Order of two Bloch levels at Γ in a tetragonal lattice with space group P4₁

A particle in the infinite continuum has H = −∇² + V, with

V = −0.6 C₁ + 0.5 C₂ + 0.4 C₃
C₁ = cos x + cos y
C₂ = sin x sin z − sin y cos z
C₃ = sin(x + y) cos z − sin(x − y) sin z

The coordinates are the phases bᵢ·r of the cell's reciprocal basis, so ∇² = ∂x² + ∂y² + 1.5∂z², with energies in units of ħ²b₁²/2m. Reciprocal vectors G = (h, j, l) have integer entries, and |G|² = h² + j² + 1.5l².

At Bloch vector k = (0, 0, 0), sector A is odd under (x, y, z) → (−y, x, z + π/2). Sector B is even under (−y, x, z + π/2). Bound their lowest levels, E_A and E_B, and Δ = E_B − E_A.

Bounds are rounded outwards (lower ones down, upper ones up), and each term in a sum's upper bound is rounded up. Percentages and bounds on Δ come from the printed numbers.

Term by term V ≥ −(0.6×2 + 0.5×2 + 0.4×2) = −3, and subdividing the cell proves V ≥ v = −1.34.

Sector A has symmetrized waves of kinetic energy 1, 2, 2.5, …, of which nine are needed.

function | kinetic energy t | mean square
f₁ = cos x − cos y | 1 | 1
f₂ = sin x sin z + sin y cos z | 2.5 | 1/2
f₃ = sin x cos z − sin y sin z | 2.5 | 1/2
f₄ = sin(x + y) sin z − sin(x − y) cos z | 3.5 | 1/2
f₅ = sin(x + y) cos z + sin(x − y) sin z | 3.5 | 1/2
f₆ = cos 2x − cos 2y | 4 | 1
f₇ = sin 2x sin z + sin 2y cos z | 5.5 | 1/2
f₈ = sin(2x + y) cos z + sin(x − 2y) sin z | 6.5 | 1/2
f₉ = sin(2x − y) sin z + sin(x + 2y) cos z | 6.5 | 1/2

C₁f₁ = (1/2) f₆
C₂f₁ = −(1/2) f₄ − (1/2) f₅ + (1/2) f₇
C₃f₁ = (1/2) f₂ − (1/2) f₃ + (1/2) f₈ − (1/2) f₉
Vf₁ = 0.2 f₂ − 0.2 f₃ − 0.25 f₄ − 0.25 f₅ − 0.3 f₆ + 0.25 f₇ + 0.2 f₈ − 0.2 f₉

So f₁ has energy θ = 1, and squared couplings (after normalization) w₂ = 0.2²/2 = 0.02, w₃ = 0.2²/2 = 0.02, w₄ = 0.25²/2 = 0.03125, w₅ = 0.25²/2 = 0.03125, w₆ = 0.3² = 0.09, w₇ = 0.25²/2 = 0.03125, w₈ = 0.2²/2 = 0.02 and w₉ = 0.2²/2 = 0.02. W = V − v is nonnegative with mean 1.34 in f₁, so Cauchy–Schwarz gives W ≥ |Wf₁⟩⟨Wf₁|/⟨f₁, Wf₁⟩ (Aronszajn). This rank-one term lifts the lowest level of −∇² + v from −0.34 to at least E, for any E between that and the next level, 0.66, at which Σ w/(t + v − E) ≤ 1.34²/(E + 0.34) − 1.34. At E = 0.65 the left side is 0.04/0.51 + 0.0625/1.51 + 0.09/2.01 + 0.03125/3.51 + 0.04/4.51 ≤ 0.079 + 0.042 + 0.045 + 0.009 + 0.009 = 0.184 and the right is at least 0.473, so E_A ≥ 0.65. V averages 0 in f₆, so f₁ + u f₆ has energy (1 − 0.6 u + 4 u²)/(1 + u²), and u = 0.099 gives E_A ≤ 0.98.

Sector B starts at t = 0, 1, 2, …, of which four are needed.

function | t | mean square
g₁ = 1 | 0 | 1
g₂ = cos x + cos y | 1 | 1
g₃ = sin x sin z − sin y cos z | 2.5 | 1/2
g₄ = sin(x + y) cos z − sin(x − y) sin z | 3.5 | 1/2

C₁g₁ = g₂
C₂g₁ = g₃
C₃g₁ = g₄
Vg₁ = −0.6 g₂ + 0.5 g₃ + 0.4 g₄

Here θ = 0, and w₂ = 0.6² = 0.36, w₃ = 0.5²/2 = 0.125 and w₄ = 0.4²/2 = 0.08. Now W has mean 1.34, and E = −0.65 lies between −1.34 and −0.34. The sum is 0.36/0.31 + 0.125/1.81 + 0.08/2.81 ≤ 1.162 + 0.070 + 0.029 = 1.261, against 1.34²/0.69 − 1.34 ≥ 1.262, so E_B ≥ −0.65. V averages 0 in g₂, so g₁ + u g₂ has energy (−1.2 u + u²)/(1 + u²), and u = 0.47 gives E_B ≤ −0.28.

So far −1.63 ≤ Δ ≤ −0.93, which already puts B lower. Now let P project on a sector's n functions of least kinetic energy, listed above or not. Ritz's upper bound ignores the rest. Schur's lower bound keeps the couplings to them, but lowers V to −1.34 among them. Aronszajn's lowers W = V + 1.34 ≥ 0 to WP(PWP)⁻¹PW, and also bounds the second level, which Temple's inequality needs.

sector | n | Ritz (upper) | Schur | Aronszajn | Temple | (upper − best lower)/splitting | time
A | 1 | 1.00 | 0.65 | 0.65 | no bound | 28% | 2 ms
A | 4 | 0.973 | 0.866 | 0.877 | 0.678 | 7.6% | 2 ms
A | 9 | 0.929 | 0.906 | 0.907 | 0.831 | 1.7% | 3 ms
A | 22 | 0.91381 | 0.91341 | 0.91342 | 0.90981 | 0.031% | 3 ms
A | 49 | 0.913483 | 0.913470 | 0.913470 | 0.913275 | 0.0010% | 6 ms
B | 1 | 0.00 | −0.83 | −0.65 | −1.50 | 51% | 2 ms
B | 3 | −0.311 | −0.378 | −0.373 | −0.437 | 4.9% | 2 ms
B | 7 | −0.3442 | −0.3536 | −0.3530 | −0.3738 | 0.70% | 3 ms
B | 16 | −0.35104 | −0.35131 | −0.35130 | −0.35264 | 0.021% | 3 ms
B | 38 | −0.3512582 | −0.3512621 | −0.3512620 | −0.3513007 | 0.00030% | 5 ms

Hence −1.2647450 ≤ Δ ≤ −1.2647282, and B is lower. Among all the levels at this k (uncertified), E_A is band 5 and E_B is band 1.

First-order perturbation theory gives Δ = −1. Second order gives 1 − 0.04/1.5 − 0.0625/2.5 − 0.09/3 − 0.03125/4.5 − 0.04/5.5 ≈ 0.9041 for A, which is provably too low, by about 0.74% of |Δ|. For B it gives 0 − 0.36/1 − 0.125/2.5 − 0.08/3.5 ≈ −0.4329, which is provably too low, by about 6.5% of |Δ|.

Against E_A ≈ 0.91347 (from a more precise calculation), at n = 9 the Ritz value, 0.92846, is 0.01499 too high and the Schur bound, 0.90695, is 0.00652 too low. The omitted part of the state has mean kinetic energy 5.9 and mean potential 0.2 (uncertified), where the bound assumes −1.34. Giving every omitted function the least of their kinetic energies, 5.5, makes the Schur bound 0.90391, which multiplies its error by 1.5. Using the floor −3 instead makes the Schur bound 0.88809, which multiplies its error by 3.9.